Free energy of the Blume–Emery–Griffiths model on the bilayer Lieb lattice

The infinite bilayer Lieb lattice has sites A to F in each cell (x,y). The bonds are A–B, A–C, A–C(−1,0), A–E, A–E(0,−1), B–D, B–D(−1,0), B–F, B–F(0,−1), C–D, E–F and their translates, where a bare letter means cell 0. Each site has a spin σ = +1, 0 or −1. The Boltzmann weight has a factor (2/3)^(σᵢσⱼ) · (1/3)^(σᵢ²σⱼ²) for each bond and 2^(σᵢ²) for each site. Z sums these weights on a box of N sites with free boundaries. Bound p = lim (ln Z)/N, which is −βf per site.

Bounds are rounded outwards (lower ones down, upper ones up). Gaps and percentages come from the printed numbers.

Give the states +, 0, − independent probabilities (1/10, 4/5, 1/10) on A and B; (2/7, 3/7, 2/7) on C, D, E and F. By Gibbs–Bogoliubov, p is at least any state's entropy plus its mean log weight, here 0.9323 + 0.2679 ln(1/3) + (47/105) ln 2, so p ≥ 0.9482.

Order the sites by y, then x, then letter, and write the weight as a product of one factor W per site, which depends on that site and on a few earlier ones, its shield. Summing over the last site turns its W into a number R(shield), and so on backwards, so each site multiplies Z by between min R and max R. Moving a positive factor from some sites in one W to their translates in another leaves p unchanged, and can make R more even. Each site is numbered 0, and its shield 1, 2, … is the first k of its list, but always includes those before the semicolon, with which it interacts.
A: C(−1,0), E(0,−1); D(−1,0), F(0,−1), E(1,−1), F(1,−1), E(−1,0)
B: A, D(−1,0), F(0,−1); F(1,−1), E(1,−1), F(−1,0), F(2,−1)
C: A; E(1,−1), B, F(1,−1), E(2,−1), F(2,−1), E(3,−1)
D: C, B; F(1,−1), E(1,−1), F(2,−1), E(2,−1), F(3,−1)
E: A; B, E(−1,0), F(−1,0), E(−2,0), C, E(1,−1)
F: E, B; F(−1,0), E(−1,0), F(−2,0), D, F(1,−1)
Shield states are listed up to reversing all spins.

With nothing moved, only the sites that interact with site 0 matter.
A: W = (2/3)^(σ₀σ₁ + σ₀σ₂) · (1/3)^(σ₀²σ₁² + σ₀²σ₂²) · 2^(σ₀²), so R(++) = 8/81 + 1 + 1/2 = 259/162, R(+0) = R(0+) = 4/9 + 2 = 22/9, R(+−) = 2×2/9 + 1 = 13/9, R(00) = 2×2 + 1 = 5.
B: W = (2/3)^(σ₀σ₁ + σ₀σ₂ + σ₀σ₃) · (1/3)^(σ₀²σ₁² + σ₀²σ₂² + σ₀²σ₃²) · 2^(σ₀²), so R(+++) = 0.022 + 1 + 0.250 = 1.272, R(++0) = R(+0+) = R(0++) = 0.099 + 1 + 0.500 = 1.599, R(++−) = R(+−+) = R(+−−) = 0.049 + 1 + 0.111 = 1.160, R(+00) = R(0+0) = R(00+) = 0.444 + 2 = 2.444, R(+0−) = R(+−0) = R(0+−) = 2×0.222 + 1 = 1.444, R(000) = 2×2.000 + 1 = 5.000.
C: W = (2/3)^(σ₀σ₁) · (1/3)^(σ₀²σ₁²) · 2^(σ₀²), so R(+) = 4/9 + 2 = 22/9, R(0) = 2×2 + 1 = 5.
D: W = (2/3)^(σ₀σ₁ + σ₀σ₂) · (1/3)^(σ₀²σ₁² + σ₀²σ₂²) · 2^(σ₀²), so R(++) = 8/81 + 1 + 1/2 = 259/162, R(+0) = R(0+) = 4/9 + 2 = 22/9, R(+−) = 2×2/9 + 1 = 13/9, R(00) = 2×2 + 1 = 5.
E: W = (2/3)^(σ₀σ₁) · (1/3)^(σ₀²σ₁²) · 2^(σ₀²), so R(+) = 4/9 + 2 = 22/9, R(0) = 2×2 + 1 = 5.
F: W = (2/3)^(σ₀σ₁ + σ₀σ₂) · (1/3)^(σ₀²σ₁² + σ₀²σ₂²) · 2^(σ₀²), so R(++) = 8/81 + 1 + 1/2 = 259/162, R(+0) = R(0+) = 4/9 + 2 = 22/9, R(+−) = 2×2/9 + 1 = 13/9, R(00) = 2×2 + 1 = 5.
Hence, rounding outwards, 13/9 × 1.160 × 22/9 × 13/9 × 22/9 × 13/9 ≤ e^(6p) ≤ 5 × 5.000 × 5 × 5 × 5 × 5, and 0.506 ≤ p ≤ 1.610.

At k = 1, move factors from 1 of A to 0 of C; 2 of A to 0 of E; 1 of B to 0 of A; 3 of B to 0 of F; 1 of C to 0 of A; 2 of D to 0 of B; 1 of D to 0 of C; 1 of E to 0 of A; 2 of F to 0 of B and 1 of F to 0 of E.
A: W = (2/3)^(σ₀² + σ₀σ₁ + σ₀σ₂) · (1/3)^(σ₀²σ₁² + σ₀²σ₂²) · 2^(σ₀²) · (9/7)^(σ₁² + σ₂²) · (3/5)^(σ₀²) · (7/12)^(σ₀²), so R(++) = 0.038 + 1.653 + 0.193 = 1.884, R(+0) = R(0+) = 0.133 + 1.286 + 0.300 = 1.719, R(+−) = 2×0.08571 + 1.65306 ≈ 1.824, R(00) = 2×0.4667 + 1 ≈ 1.933.
B: W = (2/3)^(σ₀σ₁ + σ₀σ₂ + σ₀σ₃ − σ₁²) · (1/3)^(σ₀²σ₁² + σ₀²σ₂² + σ₀²σ₃²) · 2^(σ₀²) · (9/7)^(σ₃²) · (4/7)^(σ₀²) · (3/5)^(σ₀²), so R(+++) = 2.108, R(++0) = 1.808, R(++−) = R(+−+) = R(+−−) = 2.035, R(+0+) = 2.324, R(+00) = 2.243, R(+0−) = 2.222, R(+−0) = 1.729, R(0++) = 1.550, R(0+0) = 1.495, R(0+−) = 2×0.098 + 1.286 = 1.482, R(00+) = 1.922, R(000) = 2×0.6857 + 1 ≈ 2.371.
C: W = (2/3)^(σ₀σ₁) · (1/3)^(σ₀²σ₁²) · 2^(σ₀²) · (7/9)^(σ₀²) · (5/3)^(σ₁²) · (4/7)^(σ₀²), so R(+) = 80/243 + 5/3 + 20/27 = 665/243, R(0) = 2×8/9 + 1 = 25/9.
D: W = (2/3)^(σ₀σ₁ + σ₀σ₂) · (1/3)^(σ₀²σ₁² + σ₀²σ₂²) · 2^(σ₀²) · (7/4)^(σ₁² + σ₂²), so R(++) = 0.302 + 3.063 + 1.531 = 4.896, R(+0) = R(0+) = 0.778 + 2×1.750 = 4.278, R(+−) = 2×0.6806 + 3.0625 ≈ 4.424, R(00) = 2×2.000 + 1 = 5.000.
E: W = (2/3)^(σ₀σ₁) · (1/3)^(σ₀²σ₁²) · 2^(σ₀²) · (7/9)^(σ₀²) · (12/7)^(σ₁²) · (3/5)^(σ₀²), so R(+) = 16/45 + 12/7 + 4/5 = 904/315, R(0) = 2×14/15 + 1 = 43/15.
F: W = (2/3)^(σ₀σ₁ + σ₀σ₂) · (1/3)^(σ₀²σ₁² + σ₀²σ₂²) · 2^(σ₀²) · (7/9)^(σ₀²) · (5/3)^(σ₁² + σ₂²), so R(++) = 0.213 + 2.778 + 1.080 = 4.071, R(+0) = R(0+) = 0.576 + 1.667 + 1.296 = 3.539, R(+−) = 2×0.480 + 2.778 = 3.738, R(00) = 2×1.5556 + 1 ≈ 4.111.
Hence, rounding outwards, 1.719 × 1.481 × 665/243 × 4.277 × 43/15 × 3.539 ≤ e^(6p) ≤ 1.934 × 2.372 × 25/9 × 5.000 × 904/315 × 4.112, and 0.951 ≤ p ≤ 1.104.

Next, arbitrary moved factors are optimized for each side separately, the lower one by a local search. The upper bound is then the Markov entropy decomposition, which replaces the entropy per site by that of a site given its shield. Gaps are relative to Δ = p − 0.6655, the gain over uniformly random states, which is 0.353 at the midpoint of the best bounds.
k | shield states | p ≥ | p ≤ | gap/Δ | time
1 | 33 | 0.989 | 1.066 | 22% | 0.2 s
2 | 39 | 1.000 | 1.048 | 14% | 0.2 s
3 | 84 | 1.007 | 1.030 | 6.5% | 0.2 s
4 | 246 | 1.0161 | 1.0221 | 1.7% | 0.3 s
5 | 732 | 1.0175 | 1.0204 | 0.82% | 0.9 s
6 | 2,190 | 1.01856 | 1.01947 | 0.26% | 6 s
7 | 6,564 | 1.01865 | 1.01934 | 0.20% | 22 s

The Bethe approximation, 1.0172, lies 0.41% of Δ below the best lower bound. At k = 4, the upper bound is 1.610 with nothing moved, 1.0656 with one-site factors, 1.0236 with pairs and 1.0221 with triples, as with all factors.

The local distribution that attains the k = 7 upper bound has, uncertified, ⟨σᵢσⱼ⟩ = −0.048, ⟨σᵢ²σⱼ²⟩ = 0.125 and ⟨σᵢ²⟩ = 0.465, against 0, 0.146 and 0.448 in the product state. With the weight 2^(σᵢ²) changed to w^(σᵢ²), the bounds on p are these.
w | product state ≥ | k = 4 ≥ | k = 4 ≤
5/4 | 0.750 | 0.8112 | 0.8159
3/2 | 0.823 | 0.8875 | 0.8927
5/3 | 0.868 | 0.9335 | 0.9390
2 | 0.948 | 1.0161 | 1.0221
5/2 | 1.052 | 1.1227 | 1.1291
3 | 1.141 | 1.2141 | 1.2207
5 | 1.414 | 1.4910 | 1.4975